Bound states of a tree with seven attractive vertices and four leads

The wires are AB, AD, BC, CE, CF, EG, FH, FI, HJ, JK of length 1. Half-infinite leads start at H, I and J (two of them). A continuous ψ has the energy ∫ψ′² + Σαψ(vertex)², with α = −2 at A, B, D, E, F, I and J; α = 0 at C, G, H and K. Count the levels λ = −κ² below the continuum, and bound them.

Bounds on λ and κ are rounded outwards (lower ones down, upper ones up), and for the supersolution κ coth κℓ is rounded down and κ/sinh κℓ up. Percentages and factors come from the printed bounds, and are rounded up.

For given vertex values, named after the vertices, the least energy is approached with ψ linear on the wires and nearly constant on the leads:

3C² − D² + F² + G² + 2H² − I² + K² − 2AB − 2AD − 2BC − 2CE − 2CF − 2EG − 2FH − 2FI − 2HJ − 2JK
= −(D + A)² + (A − B)² − (B + C)² + (G − E)² − (E + C)² + 5(C − F/5)² − (I + F)² + (9/5)(F − 5H/9)² + (13/9)(H − 9J/13)² − (9/13)(J + 13K/9)² + (22/9)K².

With five negative squares, there are exactly five negative levels.

Cutting every wire at its midpoint lowers all levels, and forcing ψ = 0 at a vertex's neighbours raises the lowest. Either way, each attractive vertex is left at the centre of a star, whose κ solves one equation.

vertex | cut star | pinned star
A, B, E | κ[2 tanh(κ/2)] = 2, κ ≤ 1.544 | unbound: Σ1/ℓ = 2 ≥ 2
D | κ[tanh(κ/2)] = 2, κ ≤ 2.4 | κ[coth(κ)] = 2, κ ≥ 1.91
F | κ[3 tanh(κ/2)] = 2, κ ≤ 1.223 | unbound: Σ1/ℓ = 3 ≥ 2
I | κ[1 + tanh(κ/2)] = 2, κ ≤ 1.279 | κ[1 + coth(κ)] = 2, κ ≥ 0.796
J | κ[2 + 2 tanh(κ/2)] = 2, κ ≤ 0.739 | unbound: Σ1/ℓ = 2 ≥ 2

So −5.76 ≤ λ₁ ≤ −3.64.

For given vertex values, the least energy plus κ²∫ψ² is a quadratic form. Its matrix Q has the diagonal α + κ×(leads) + Σκ coth κℓ and the off-diagonals −κ/sinh κℓ. At κ = 2.07, (κ coth κℓ, κ/sinh κℓ) is (2.136, 0.531) for ℓ = 1. Rounded down and applied to (13, 4, 1, 51, 1, 1, 1, 1, 1, 1, 1), Q gives

A: 2.272×13 − 0.531×(4 + 51) = 0.331
B: 2.272×4 − 0.531×(13 + 1) = 1.654
C: 6.408×1 − 0.531×(4 + 1 + 1) = 3.222
D: 0.136×51 − 0.531×13 = 0.033
E: 2.272×1 − 0.531×(1 + 1) = 1.21
F: 4.408×1 − 0.531×(1 + 1 + 1) = 2.815
G: 2.136×1 − 0.531×1 = 1.605
H: 6.342×1 − 0.531×(1 + 1) = 5.28
I: 2.206×1 − 0.531×1 = 1.675
J: 6.412×1 − 0.531×(1 + 1) = 5.35
K: 2.136×1 − 0.531×1 = 1.605

Such a positive vector with no negative row (a supersolution) makes Q positive semidefinite, so λ₁ ≥ −4.2849. In general Q has one negative pivot for each level below −κ². Take the pivots from A to K.

At κ = 2.066 they are 2.27, 2.14, 6.27, 0.0011, 2.22, 4.35, 2.01, 6.27, 2.13, 6.35, 2.09, and at 2.065 the negative one is D's −6.6×10⁻⁵, so −4.2684 ≤ λ₁ ≤ −4.2642.
At κ = 1.144 they are 0.805, −0.013, 55.6, 2.54, 0.568, 1.87, 0.182, 3.48, 0.013, 1.97, 1.07, and at 1.143 the negative ones are B's −0.016 and J's −78, so −1.3088 ≤ λ₂ ≤ −1.3064.
At κ = 1.032 they are 0.664, −0.404, 5.75, 0.226, 0.071, −3.59, 5.26, 3.37, 0.0046, 1.06, 0.661, and at 1.031 the negative ones are B's −0.41, F's −5.1 and J's −1.5, so −1.0651 ≤ λ₃ ≤ −1.0629.
At κ = 0.919 they are 0.534, −0.891, 4.65, −0.298, 0.600, 1.86, −0.0060, 3.38, 0.116, 2.14, 0.912, and at 0.918 the negative ones are B's −0.90, D's −0.30, G's −0.016 and I's −0.13, so −0.8446 ≤ λ₄ ≤ −0.8427.
At κ = 0.52 they are 0.177, −4.99, 3.45, −1.01, −0.014, 3.75, 20.4, 1.88, −1.57, 0.841, 0.0012, and at 0.519 the negative ones are B's −5.0, D's −1.0, E's −0.014, I's −1.6 and K's −0.0036, so −0.2704 ≤ λ₅ ≤ −0.2693.

Against those upper bounds, κ² of the deepest cut stars overstates the binding energies by at most 36%, 83%, a factor of 2.3, a factor of 2.9 and a factor of 6.1, and the supersolution, with κ set just above the numerical ground state's, overstates the first by at most 0.49%.

With R the inverse of the zero-energy form's matrix, changing one α by −1/Rᵥᵥ makes that form singular, and a level passes through zero.

vertex | α | Rᵥᵥ | the count becomes
A | −2 | 5/22 | 6 for α < −32/5
B | −2 | −17/22 | 4 for α ≥ −12/17 ≈ −0.706
C | 0 | 5/22 | 6 for α < −22/5
D | −2 | −17/22 | 4 for α ≥ −12/17 ≈ −0.706
E | −2 | −17/22 | 4 for α ≥ −12/17 ≈ −0.706
F | −2 | 15/22 | 6 for α < −52/15 ≈ −3.47
G | 0 | 5/22 | 6 for α < −22/5
H | 0 | 9/22 | 6 for α < −22/9 ≈ −2.44
I | −2 | −7/22 | 4 for α ≥ 8/7 ≈ 1.14
J | −2 | −13/22 | 4 for α ≥ −4/13 ≈ −0.308
K | 0 | 9/22 | 6 for α < −22/9 ≈ −2.44